Lattice gas on the triangular bilayer, with V₁, V₁′ and V₃

The infinite triangular bilayer consists of the integer points (x, y, z) with z = 0 or 1, with metric R² = x² + xy + y² + z². Each site has an occupation n = 0 or 1, and H = Σ V nᵢnⱼ, counting each pair once, with couplings labelled by symmetry class.

class | R² | example | pairs per site
1 | 1 | (0,0,0) to (1,0,0), Δz = 0 | 3
1′ | 1 | (0,0,0) to (0,0,1), Δz = ±1 | 1/2
3 | 3 | (0,0,0) to (1,1,0) | 3

Bound the least energy per site E₀ at each density θ from 0 to 1/2, for (V₁, V₁′, V₃) = (8, −1, −5), (8, −7, 1) and (10, −11, 3).

With spatial averages θ = ⟨n⟩ and P = ⟨nᵢnⱼ⟩, the energy per site is E = 3V₁P₁ + (1/2)V₁′P₁′ + 3V₃P₃. An inequality that holds in every state of a small cluster can be averaged over all the cluster's symmetry images. That makes it a linear constraint on these moments in any configuration, periodic or not. Below, a, b, c, … are the values on a cluster's sites, in order, and brackets give the classes of their pairs. Coexisting domains of two structures attain the chord between their points (θ, E). Kanamori's method proves a chord to be E₀ by writing E minus the chord as a sum of nonnegative terms.

For (8, −1, −5), E = 24P₁ − (1/2)P₁′ − 15P₃. A search of periodic cells suggests these structures, with moments (θ, P₁, P₁′, P₃):
I: the empty lattice; (0, 0, 0, 0); E = 0
II: particles only where x − y ≡ 0 mod 3 (6-site cell); (1/3, 0, 1/3, 1/3); E = −31/6
III: vacancies only where x − y ≡ 0 mod 3 (6-site cell); (2/3, 1/3, 2/3, 2/3); E = −7/3

On the pair a (0,0,0), b (0,0,1) [in class 1′], L₁ = ⟨b(1−a)⟩ = θ − P₁′ ≥ 0.
On (0,0,0), (1,1,0) [in class 3], L₂ = ⟨b(1−a)⟩ = θ − P₃ ≥ 0.
Chord I–II is exact, as E + (31/2)θ = (1/2)L₁ + 15L₂ + 24P₁ ≥ 0.
On the equilateral triangle a (0,0,0), b (1,0,0), c (0,1,0) [all pairs in class 1], the integer N = a+b+c has ⟨N⟩ = 3θ and ⟨N²⟩ = 3θ + 6P₁, so (N−1)(N−2) ≥ 0 gives L₃ = 1 − 3θ + 3P₁ ≥ 0.
Chord II–III is exact, as E − ((17/2)θ − 8) = (1/2)L₁ + 15L₂ + 8L₃ ≥ 0.

So at chemical potential μ the ground state has θ = 1/3 for −31/2 < μ < 17/2. A linear program at fixed θ also bounds E₀, starting from the range that the one-site moment leaves each term alone (Fréchet's inequalities). At the θ of II these already give E₀ ≥ −31/6, which it attains. The L add nothing there.

For (8, −7, 1), E = 24P₁ − (7/2)P₁′ + 3P₃. The candidates are:
I: θ = 0, E = 0
IV: particles only at (0,0,0), (0,0,1), with periods (2,0,0), (0,2,0) (8-site cell); (1/4, 0, 1/4, 0); E = −7/8
II: θ = 1/3, E = −1/6
V: particles only where y ≡ 0 mod 2 (4-site cell); (1/2, 1/6, 1/2, 1/6); E = 11/4

Chord I–IV is exact, as E + (7/2)θ = (7/2)L₁ + 24P₁ + 3P₃ ≥ 0.
On the rhombus a (0,0,0), b (1,0,0), c (0,1,0), d (1,1,0) [ab, ac, bc, bd, cd in class 1; ad in 3], N = a+b+c+d has ⟨N⟩ = 4θ and ⟨N²⟩ = 4θ + 10P₁ + 2P₃, so (N−1)(N−2) ≥ 0 gives L₄ = 1 − 4θ + 5P₁ + P₃ ≥ 0.
Chord IV–II is exact, as E − ((17/2)θ − 3) = (7/2)L₁ + 3L₄ + 9P₁ ≥ 0.
Chord II–V is exact, as E − ((35/2)θ − 6) = (7/2)L₁ + 3L₃ + 3L₄ ≥ 0.
So θ = 1/4 for −7/2 < μ < 17/2 and θ = 1/3 for 17/2 < μ < 35/2. At θ = 1/2 the linear program's bound, with Fréchet's inequalities always kept, drops from 11/4 to 43/20 without L₃ and 9/4 without L₄. No other single L matters there.

For (10, −11, 3), E = 30P₁ − (11/2)P₁′ + 9P₃. The candidates are:
I: θ = 0, E = 0
IV: θ = 1/4, E = −11/8
V: θ = 1/2, E = 15/4

Chord I–IV is exact, as E + (11/2)θ = (11/2)L₁ + 30P₁ + 9P₃ ≥ 0.
On the centred triangle a (1,−1,0), b (−1,0,0), c (0,0,0), d (0,1,0) [ac, bc, cd in 1; ab, ad, bd in 3], N = a+b+c+d has ⟨N⟩ = 4θ and ⟨N²⟩ = 4θ + 6P₁ + 6P₃, so (N−1)(N−2) ≥ 0 gives L₅ = 1 − 4θ + 3P₁ + 3P₃ ≥ 0.
Chord IV–V is exact, as E − ((41/2)θ − 13/2) = (11/2)L₁ + (21/4)L₄ + (5/4)L₅ ≥ 0.
So θ = 1/4 for −11/2 < μ < 41/2. At θ = 1/2 the linear program's bound drops from 15/4 to 13/4 without L₅. No other single L matters there.

The searches whose results were kept took under 0.01 s, with candidate clusters and inequalities already listed.